Three lower bounds compared for a sech-type well in four-dimensional hyperbolic space

(a) A particle in four-dimensional hyperbolic space of curvature −1 has H = −∇² + V with V = −4 sech²r − 16 sech⁴r (ħ²/2m = 1), where r is the distance from a fixed point. E₀ is its lowest energy. Bound E₀ by a solvable potential, by a factorization and by Temple's inequality.
(b) As in (a), with V = −8 sech²r − 16 sech⁴r.

Bounds are rounded outwards (lower ones down, upper ones up), and energy variances are rounded up. Gaps, percentages and ratios of misses come from the rounded numbers as printed.

(a) The ground state has no node, so work among radial states. Here ∇²ψ = ψ″ + 3ψ′ coth r, with weight sinh³r. Put y = sech²r ∈ (0, 1], so that y′ = −2y tanh r, tanh²r = 1 − y and V = −4y − 16y².

The Pöschl–Teller potential V₀ = −20y has levels eₙ = 9/4 − (5/2 − 2n)² for n < 5/4, and a continuum from 9/4. Since
  V − V₀ = 16y − 16y² = 16y(1 − y) ≥ 0
min–max gives E₀ ≥ −4.

For real W(r), integrating ‖ψ′ + Wψ‖² by parts gives H = A†A + U, with A = d/dr + W and U = V + div W − W², where div W = W′ + 3W coth r. As A†A ≥ 0, E₀ ≥ inf U, and a number lies under U if the difference can be written with no negative term. With W = (a + by) tanh r, U = 3a − a² + (a² − 2ab + a + b − 4)y + (2ab − b² + 3b − 16)y² + b²y³, and inf U is largest near a = 3.26 and b = 1.60. For W = (49/15 + 8y/5) tanh r,
  div W = 49/5 + 73y/15 + 24y²/5 and W² = 2401/225 − 49y/225 − 592y²/75 − 64y³/25
  U = −196/225 + 244y/225 − 248y²/75 + 64y³/25
  U + 7/8 = 7/1800 + 244y/225 − 248y²/75 + 64y³/25 = (64/25)y(y − 31/48)² + 7/1800 + y/60 ≥ 0
so E₀ ≥ −7/8 = −0.875.

Let E₁ be the bottom of the rest of the spectrum in this sector. With the same comparison to V₀ = −20y, min–max gives E₁ ≥ 2. If E₁ ≥ ρ, then (H − E₀)(H − ρ) ≥ 0, so a state of mean energy η < ρ and variance σ² gives Temple's bounds η − σ²/(ρ − η) ≤ E₀ ≤ η.

For ψ = (1 + y)φ with φ = (sech r)^(7/2), (H + 1)ψ = (−3/4 − y + 63y²/4 − 16y³)φ. Averaging over the normalized φ², ⟨yⁿ⁺¹⟩/⟨yⁿ⟩ = (n + 2)/(n + 4), so ⟨y⟩ = 1/2, ⟨y²⟩ = 3/10, ⟨y³⟩ = 1/5, ⟨y⁴⟩ = 1/7, ⟨y⁵⟩ = 3/28 and ⟨y⁶⟩ = 1/12. Then
  ‖ψ‖² = ⟨1 + 2y + y²⟩ = 1 + 1 + 3/10 = 23/10
  (ψ, (H + 1)ψ) = ⟨−3/4 − 7y/4 + 59y²/4 − y³/4 − 16y⁴⟩ = −3/4 − 7/8 + 177/40 − 1/20 − 16/7 = 13/28
  ‖(H + 1)ψ‖² = ⟨9/16 + 3y/2 − 181y²/8 − 15y³/2 + 4481y⁴/16 − 504y⁵ + 256y⁶⟩ = 9/16 + 3/4 − 543/80 − 3/2 + 4481/112 − 54 + 64/3 = 617/1680
so η = −1 + (13/28)/(23/10) = −257/322 and σ² = (617/1680)/(23/10) − (65/322)² < 0.119. Thus E₀ ≥ −257/322 − 0.119/(2 + 257/322) > −0.841.

So −0.841 ≤ E₀ ≤ −0.798, a gap of 1.4% of the binding energy (3.06 below the continuum at 9/4). Numerically (uncertified) E₀ ≈ −0.8087. On the same scale the lower bounds −4.000, −0.875 and −0.841 miss it by 104%, 2.2% and 1.1%, and the upper by 0.35%. Here Temple's inequality comes 0.0663/0.0323 ≈ 2.1 times closer than the factorization.

(b) Put y = sech²r ∈ (0, 1], so that y′ = −2y tanh r, tanh²r = 1 − y and V = −8y − 16y².

The Pöschl–Teller potential V₀ = −99y/4 has levels eₙ = 9/4 − (3 − 2n)² for n < 3/2, and a continuum from 9/4. Since
  V − V₀ = 67y/4 − 16y² = y(67/4 − 16y) ≥ 0
min–max gives E₀ ≥ −27/4.

With W = (a + by) tanh r, U = 3a − a² + (a² − 2ab + a + b − 8)y + (2ab − b² + 3b − 16)y² + b²y³, and inf U is largest near a = 3.83 and b = 1.43. For W = (153/40 + 29y/20) tanh r,
  div W = 459/40 + 211y/40 + 87y²/20 and W² = 23409/1600 − 5661y/1600 − 899y²/100 − 841y³/400
  U = −5049/1600 + 1301y/1600 − 133y²/50 + 841y³/400
  U + 159/50 = (841/400)y(y − 13/20)² + (293/4000)(y − 1/2)² + (97/16000 − 309y/160000) ≥ 0
so E₀ ≥ −159/50 = −3.18.

With the same comparison to V₀ = −99y/4, min–max gives E₁ ≥ 5/4.

For ψ = (1 + y)φ with φ = sech⁴r, (H + 3)ψ = (−1 − 3y + 18y² − 16y³)φ. Averaging over the normalized φ², ⟨yⁿ⁺¹⟩/⟨yⁿ⟩ = (2n + 5)/(2n + 9), so ⟨y⟩ = 5/9, ⟨y²⟩ = 35/99, ⟨y³⟩ = 35/143, ⟨y⁴⟩ = 7/39, ⟨y⁵⟩ = 7/51 and ⟨y⁶⟩ = 35/323. Then
  ‖ψ‖² = ⟨1 + 2y + y²⟩ = 1 + 10/9 + 35/99 = 244/99
  (ψ, (H + 3)ψ) = ⟨−1 − 4y + 15y² + 2y³ − 16y⁴⟩ = −1 − 20/9 + 175/33 + 70/143 − 112/39 = −388/1287
  ‖(H + 3)ψ‖² = ⟨1 + 6y − 27y² − 76y³ + 420y⁴ − 576y⁵ + 256y⁶⟩ = 1 + 10/3 − 105/11 − 2660/143 + 980/13 − 1344/17 + 8960/323 = 34948/138567
so η = −3 + (−388/1287)/(244/99) = −2476/793 and σ² = (34948/138567)/(244/99) − (97/793)² < 0.0874. Thus E₀ ≥ −2476/793 − 0.0874/(5/4 + 2476/793) > −3.1424.

So −3.1424 ≤ E₀ ≤ −3.1223, a gap of 0.37% of the binding energy (5.38 below the continuum at 9/4). Numerically (uncertified) E₀ ≈ −3.12881. On the same scale the lower bounds −6.7500, −3.1800 and −3.1424 miss it by 67%, 0.95% and 0.25%, and the upper by 0.12%. Here Temple's inequality comes 0.05119/0.01359 ≈ 3.8 times closer than the factorization.